First stop band for sound in a laminate of five layers

Longitudinal waves cross an infinite laminate of period 1, obeying −(p u′)′ = λ w u with λ = (2πν)². Its layers have thicknesses d = 0.5, 0.05, 0.15, 0.05 and 0.25, moduli p = 20, 1, 5, 20 and 50, and densities w = 5, 1.5, 8, 1.5 and 2. Bound the frequencies ν₁ and ν₂ at the edges of the first gap.

Bounds are rounded outwards (lower ones down, upper ones up). Percentages come from the printed numbers, and those after “at least” are rounded down.

The edges are the two lowest antiperiodic eigenvalues λⱼ = 1/xⱼ, and by Hadamard's theorem the period's transfer matrix has (2 + tr T)/4 = Π(1 − λxⱼ). A layer with r = d/p, m = wd and φ² = λrm multiplies (u, pu′) by [[cos φ, r sin φ/φ], [−λm sin φ/φ, cos φ]]. The running product T is a power series with exact rational coefficients, shown here cut short and rounded:

through layer | r | m | T₁₁ | T₁₂ | T₂₁ | T₂₂
1 | 0.025 | 2.5 | 1 − 0.03125λ + 0.00016276λ² | 0.025 − 0.00026042λ | −2.5λ + 0.026042λ² | 1 − 0.03125λ + 0.00016276λ²
2 | 0.05 | 0.075 | 1 − 0.158125λ + 0.0016021λ² | 0.075 − 0.0019010λ | −2.575λ + 0.033120λ² | 1 − 0.035λ + 0.00024264λ²
3 | 0.03 | 1.2 | 1 − 0.253375λ + 0.0059595λ² | 0.105 − 0.0044810λ | −3.775λ + 0.27642λ² | 1 − 0.143λ + 0.0037479λ²
4 | 0.0025 | 0.075 | 1 − 0.26291λ + 0.0066746λ² | 0.1075 − 0.0048485λ | −3.85λ + 0.29578λ² | 1 − 0.15097λ + 0.0040976λ²
5 | 0.005 | 0.5 | 1 − 0.28341λ + 0.0084904λ² | 0.1125 − 0.0057398λ | −4.35λ + 0.43225λ² | 1 − 0.20597λ + 0.0067332λ²

The full, unrounded product has
(2 + tr T)/4 ≈ 1 − 0.12234375 λ + 0.003805906 λ² − 4.436877×10⁻⁵ λ³ + 2.665772×10⁻⁷ λ⁴ − 9.752623×10⁻¹⁰ λ⁵ + …

The xⱼ are the Green's operator's eigenvalues, all positive, and Newton's identities give its traces sₙ = Σ xⱼⁿ:
s₁ = Σr Σm/4 = 0.1125×4.35/4 = 0.12234375
s₂ ≈ 0.12234375 s₁ − 0.003805906 × 2 ≈ 0.007356181
s₃ ≈ 0.12234375 s₂ − 0.003805906 s₁ + 4.436877×10⁻⁵ × 3 ≈ 0.0005674603
s₄ ≈ 0.12234375 s₃ − 0.003805906 s₂ + 4.436877×10⁻⁵ s₁ − 2.665772×10⁻⁷ × 4 ≈ 4.579022×10⁻⁵
s₅ ≈ 0.12234375 s₄ − 0.003805906 s₃ + 4.436877×10⁻⁵ s₂ − 2.665772×10⁻⁷ s₁ + 9.752623×10⁻¹⁰ × 5 ≈ 3.741094×10⁻⁶

Since x₁ ≤ s₁, ν₁ ≥ 0.455 (Lyapunov, Krein). The ratio sₙ/sₙ₋₁ bounds x₁ from below, being a weighted mean of the xⱼ. Likewise the roots of (s₃ − xs₂)(s₅ − xs₄) = (s₄ − xs₃)² are Ritz values, and bound x₁ and x₂ from below. From these s₂ to s₅, x² − 0.103576x + 0.00176522 ≈ 0, so x₁ ≥ 0.082066 and x₂ ≥ 0.0215. Each leaves less of s₅ for the other: x₁⁵ + x₂⁵ ≤ s₅, with x₂ ≤ x₁, gives x₁ ≤ 0.082129 and x₂ ≤ 0.0285. The exact traces confirm all four. Without rounding, in terms of ν = 1/(2π√x), and ending at other traces, against a true gap of about 0.4750 (uncertified, from the roots of 2 + tr T):

last trace | ν₁ | ν₂ | share of the gap proved
1 | ≥ 0.455 | ≥ 0.643 | none
2 | [0.543, 0.650] | ≥ 0.646 | none
3 | [0.553, 0.574] | ≥ 0.728 | 32.4%
4 | [0.5549, 0.5581] | [0.820, 1.459] | 55.1%
5 | [0.55535, 0.55557] | [0.943, 1.086] | 81.6%
6 | [0.555402, 0.555416] | [1.005, 1.041] | 94.6%
7 | [0.5554052, 0.5554061] | [1.0243, 1.0327] | 98.7%
8 | [0.5554054, 0.5554056] | [1.0290, 1.0310] | 99.7%
9 | [0.5554054, 0.5554055] | [1.03011, 1.03056] | 99.9%

Nine traces take 39 ms and forbid 0.5554055 < ν < 1.03011, a band 60% as wide as its central frequency. By their upper bounds, the two edges supply at least 67% and 19% of s₁, and 97% and 2.3% of s₃. The travel time is Σ√(rm) ≈ 0.250 + 0.0612 + 0.190 + 0.0137 + 0.0500, so Bragg's condition gives ν ≈ 0.885, inside the gap.